Certified correlations of the spin-(½, 1) Heisenberg cross-coupled ladder

Each cell n ∈ ℤ has spins aₙ and bₙ of lengths ½ and 1 (ħ = 1), and

H = Σₙ [aₙ·aₙ₊₁ + bₙ·bₙ₊₁ + 0.75 aₙ·bₙ + 2 (aₙ·bₙ₊₁ + bₙ·aₙ₊₁)].

Bound the mean of O = aₙ·bₙ₊₁, averaged over n, in every ground state, and then other correlations.

Bounds, including those on probabilities, are rounded outwards (lower ones down, upper ones up). Widths and probabilities come from the printed bounds.

The spectrum of O runs from −1 to 0.5. A matrix-product state of bond dimension χ = 48 has energy at most U = −3.7957 per cell. A ground state of H is a trial state for H + tΣₙO, so if that operator's energy is at least L(t), then t⟨O⟩ ≥ L(t) − U.

For t = 2, that operator is the sum of the translates of

K = 0.25 a₁·a₂ + 0.75 a₂·a₃ + 0.5 b₁·b₂ + 0.5 b₂·b₃ + 0.75 a₁·b₁ − 0.5 a₂·b₂ + 0.5 a₃·b₃ + a₁·b₂ + 3 a₂·b₃ + 1.5 b₁·a₂ + 0.5 b₂·a₃.

The lowest sectors of K begin at −5.657 for total spin ½, −5.6892 for 3/2 and −4.015 for 5/2. So ⟨O⟩ ≥ (−5.690 + 3.7957)/2 ≥ −0.948.

For t = −2, take

K = a₂·a₃ + 0.6 b₁·b₂ + 0.4 b₂·b₃ + 0.9 a₂·b₂ − 0.15 a₃·b₃ + 0.3 b₁·a₂ + 1.7 b₂·a₃.

The lowest sectors of K begin at −2.444 for total spin 0, −2.9713 for 1 and −2.959 for 2. So ⟨O⟩ ≤ (−2.972 + 3.7957)/(−2) ≤ −0.411.

Averaged over translations, any state's density matrix on the consecutive sites a₁, b₁, a₂, b₂, a₃, b₃, a₄, b₄, a₅ (written a₁…a₅) has equal marginals on its first and last seven spins. Minimizing the energy over all such matrices, at round values of t picked with hindsight from the optimization below, gives:

t | L(t) | ⟨O⟩
−2 | −2.892 | ≤ −0.451
−1 | −3.312 | ≤ −0.483
−0.5 | −3.600 | ≤ −0.391
1 | −4.694 | ≥ −0.899
2 | −5.538 | ≥ −0.872
5 | −8.300 | ≥ −0.901

With t optimized for each side, and shown rounded, the interval closes as follows. Each row rests on separate certificates, which are not printed. At infinite t, H drops out, which leaves a bound on O alone, such as an end of its spectrum. Widths are fractions of the operator's spectral range.

best cluster tried of each length, by L(0) | L(0) | best t (lower, upper) | ⟨O⟩ | width | time
a₁…b₂ | −5.244 | ∞, −2.27 | −1 to −0.279 | 48% | 0.08 s
b₁…b₃ | −4.212 | 5.74, −1.844 | −0.951 to −0.418 | 36% | 0.1 s
a₁…b₃ | −4.043 | 3.49, −1.528 | −0.929 to −0.439 | 33% | 0.2 s
a₁…a₄ | −4.043 | 3.5, −1.56 | −0.923 to −0.450 | 32% | 0.2 s
a₁…b₄ | −4.043 | 3.5, −1.56 | −0.923 to −0.450 | 32% | 0.6 s
a₁…a₅ | −3.933 | 1.95, −1.16 | −0.872 to −0.487 | 26% | 3 s

Without any U, a₁…a₅ allows −1 to 0.5; with U = −2.87499 (χ = 1), −1 to −0.035; with U = −3.357 (χ = 2), −0.980 to −0.235; with U = −3.712 (χ = 4), −0.907 to −0.424; with U = −3.769 (χ = 8), −0.884 to −0.465.

The same method bounds other means. The last two columns, from the density matrix that gives L(0) and from the trial state, are uncertified.

operator | spectral range | proved on a₁…a₅ | width | at L(0) | trial state
aₙ·aₙ₊₁ | 1 | −0.361 to −0.087 | 27% | −0.242 | −0.226
bₙ·bₙ₊₁ | 3 | −1.326 to −0.922 | 13% | −1.176 | −1.141
aₙ·bₙ | 1.5 | 0.310 to 0.5 | 13% | 0.463 | 0.463
aₙ·bₙ₊₁ | 1.5 | −0.872 to −0.487 | 26% | −0.705 | −0.694
bₙ·aₙ₊₂ | 1.5 | 0.284 to 0.5 | 14% | 0.441 | 0.391
aₙ·aₙ₊₂ | 1 | 0.138 to 0.25 | 11% | 0.222 | 0.199
bₙ·bₙ₊₂ | 3 | 0.712 to 1 | 9.6% | 0.960 | 0.836
bₙ·aₙ₊₃ | 1.5 | −0.764 to −0.207 | 37% | −0.524 | −0.339
aₙ·aₙ₊₃ | 1 | −0.374 to −0.036 | 34% | −0.207 | −0.157

These averages over n have consequences. The term 0.75 aₙ·bₙ has a positive mean energy, at least 0.232. The spins aₙ and bₙ₊₁ add up to ½ with mean probability 65.8 to 91.5%.